Handy–Bessis bounds for the well 2 cosh 2x − 8 cosh x

A particle on the whole line has H = p² + V, with V = 2 cosh 2x − 8 cosh x and ħ = 2m = 1. Bound the lowest level, E₀.

Bounds, including derived ones, are rounded outwards (lower ones down, upper ones up). Widths and widening factors come from the printed numbers.

In z = eˣ the potential is z² − 4z − 4z⁻¹ + z⁻², and a prime is d/dx = z d/dz. The lowest state has no node, so μₜ = ∫zᵗψ dx are the moments of a positive measure. For a test function h, (H − E)h = R with
  R = −h″ + (z² − 4z − 4z⁻¹ + z⁻² − E)h.
At E = E₀, ∫Rψ dx = 0. Taking h = zᵗ for any integer t gives
  μₜ₊₂ − 4μₜ₊₁ − [t² + E]μₜ − 4μₜ₋₁ + μₜ₋₂ = 0
With μ₀ = 1 and μ₋ₜ = μₜ, in terms of E and μ₁,
  μ₂ = 0.5E + 4μ₁
  μ₃ = 4 + 2E + 16μ₁ + Eμ₁
  μ₄ = 15 + 10E + 0.5E² + 84μ₁ + 8Eμ₁
  μ₅ = 96 + 64E + 4E² + 495μ₁ + 57Eμ₁ + E²μ₁
  μ₆ = 640 + 438.5E + 34E² + 0.5E³ + 3384μ₁ + 444Eμ₁ + 12E²μ₁

Their Hankel matrix must be positive, also when weighted by z. Where that fails, some h has R > 0, which the integral above forbids at E₀. At E = −5.3,
  h = z² − 10z + 34 − 10z⁻¹ + z⁻²
  h″ = 4z² − 10z − 10z⁻¹ + 4z⁻²
  R = z⁴ − 14z³ + 75.3z² − 193z + 262.2 − 193z⁻¹ + 75.3z⁻² − 14z⁻³ + z⁻⁴
R is positive for z > 0, with minimum 0.73 at z ≈ 0.747 and 1.34. As h > 0 too, the local energy E + R/h exceeds E, and E₀ > −5.3 (Barta).
At E = −4.94,
  h = z⁴ − 30z³ + 360z² − 2040z + 4920 − 2040z⁻¹ + 360z⁻² − 30z⁻³ + z⁻⁴
  h″ = 16z⁴ − 270z³ + 1440z² − 2040z − 2040z⁻¹ + 1440z⁻² − 270z⁻³ + 16z⁻⁴
  R = z⁶ − 34z⁵ + 468.94z⁴ − 3362.2z³ + 13539.4z² − 31227.6z + 41344.8 − 31227.6z⁻¹ + 13539.4z⁻² − 3362.2z⁻³ + 468.94z⁻⁴ − 34z⁻⁵ + z⁻⁶
R is positive for z > 0, with minimum 3.9 at z ≈ 0.534 and 1.87. Also h > 0, so E₀ > −4.94.
At E = −4.65,
  h = z³ − 18z² + 118z − 286 + 118z⁻¹ − 18z⁻² + z⁻³
  h″ = 9z³ − 72z² + 118z + 118z⁻¹ − 72z⁻² + 9z⁻³
  R = z⁵ − 22z⁴ + 185.65z³ − 773.7z² + 1765.7z − 2309.9 + 1765.7z⁻¹ − 773.7z⁻² + 185.65z⁻³ − 22z⁻⁴ + z⁻⁵
R is positive for z > 0, with minimum 1.6 at z ≈ 0.410 and 2.44. Here h changes sign at z ≈ 0.209 and 4.79. Kept only where h < 0, so that hR < 0, the test function is a trial state of energy below E, so E₀ < −4.65.
At E = −4.77,
  h = z⁵ − 100z⁴ + 3500z³ − 46000z² + 271500z − 649200 + 271500z⁻¹ − 46000z⁻² + 3500z⁻³ − 100z⁻⁴ + z⁻⁵
  h″ = 25z⁵ − 1600z⁴ + 31500z³ − 184000z² + 271500z + 271500z⁻¹ − 184000z⁻² + 31500z⁻³ − 1600z⁻⁴ + 25z⁻⁵
  R = z⁷ − 104z⁶ + 3879.77z⁵ − 58881z⁴ + 441096z³ − 1784720z² + 4079355z − 5360684 + 4079355z⁻¹ − 1784720z⁻² + 441096z⁻³ − 58881z⁻⁴ + 3879.77z⁻⁵ − 104z⁻⁶ + z⁻⁷
R is positive for z > 0, with minimum 470 at z ≈ 0.356 and 2.81. Here h changes sign at z ≈ 0.172 and 5.82, so E₀ < −4.77.
The table has the best bounds found as more moments are used, each with an exactly checked h. Diagonalization guides the search for E. The interval's width is relative to the first excitation energy, E₁ − E₀ ≈ 3.02.

moments | matrix size | E₀ | width | seconds
z⁻² to z² | 3 | ≥ −6.1 | — | 0.05
z⁻³ to z³ | 4 | ≥ −6.1 | — | 0.05
z⁻⁴ to z⁴ | 5 | ≥ −5.16 | — | 0.04
z⁻⁵ to z⁵ | 6 | [−5.16, −4.71] | 0.15 | 0.03
z⁻⁶ to z⁶ | 7 | [−4.92, −4.71] | 0.070 | 0.03
z⁻⁷ to z⁷ | 8 | [−4.92, −4.79] | 0.043 | 0.04
z⁻⁸ to z⁸ | 9 | [−4.92, −4.816] | 0.034 | 0.08
z⁻¹⁰ to z¹⁰ | 11 | [−4.877, −4.845] | 0.011 | 0.09
z⁻¹² to z¹² | 13 | [−4.8597, −4.8539] | 0.0019 | 0.1
z⁻¹⁴ to z¹⁴ | 15 | [−4.8561, −4.85541] | 2.3×10⁻⁴ | 0.1
z⁻¹⁶ to z¹⁶ | 17 | [−4.855583, −4.855529] | 1.8×10⁻⁵ | 0.2

With moments from z⁻⁶ to z⁶: leaving out the matrix weighted by z widens the interval to [−4.92, −1.7], by a factor of 15.

Let E* be the lowest level for V = 2 cosh 2x − 4 cosh x. With test functions h,
  R = −h″ + (z² − 2z − 2z⁻¹ + z⁻² − E)h
  μₜ₊₂ − 2μₜ₊₁ − [t² + E]μₜ − 2μₜ₋₁ + μₜ₋₂ = 0
  μ₂ = 0.5E + 2μ₁
  μ₃ = 2 + E + 4μ₁ + Eμ₁
  μ₄ = 3 + 4E + 0.5E² + 18μ₁ + 4Eμ₁
At E = −0.5,
  h = z⁴ − 20z³ + 170z² − 710z + 1374 − 710z⁻¹ + 170z⁻² − 20z⁻³ + z⁻⁴
  h″ = 16z⁴ − 180z³ + 680z² − 710z − 710z⁻¹ + 680z⁻² − 180z⁻³ + 16z⁻⁴
  R = z⁶ − 22z⁵ + 194.5z⁴ − 882z³ + 2240z² − 3463z + 3867 − 3463z⁻¹ + 2240z⁻² − 882z⁻³ + 194.5z⁻⁴ − 22z⁻⁵ + z⁻⁶
R is positive for z > 0, with minimum 4.0 at z ≈ 1.00. Also h > 0, so E* > −0.5.
At E = −0.16,
  h = z⁵ − 30z⁴ + 370z³ − 2380z² + 8400z − 14660 + 8400z⁻¹ − 2380z⁻² + 370z⁻³ − 30z⁻⁴ + z⁻⁵
  h″ = 25z⁵ − 480z⁴ + 3330z³ − 9520z² + 8400z + 8400z⁻¹ − 9520z⁻² + 3330z⁻³ − 480z⁻⁴ + 25z⁻⁵
  R = z⁷ − 32z⁶ + 405.16z⁵ − 2646.8z⁴ + 9950.2z³ − 23090.8z² + 35794z − 40705.6 + 35794z⁻¹ − 23090.8z⁻² + 9950.2z⁻³ − 2646.8z⁻⁴ + 405.16z⁻⁵ − 32z⁻⁶ + z⁻⁷
R is positive for z > 0, with minimum 13 at z ≈ 0.595 and 1.68. Here h changes sign at z ≈ 0.212 and 4.71, so E* < −0.16.
Moments from z⁻¹⁶ to z¹⁶ put E* in [−0.25011, −0.24994], and E* − E₀ in [4.605419, 4.605643].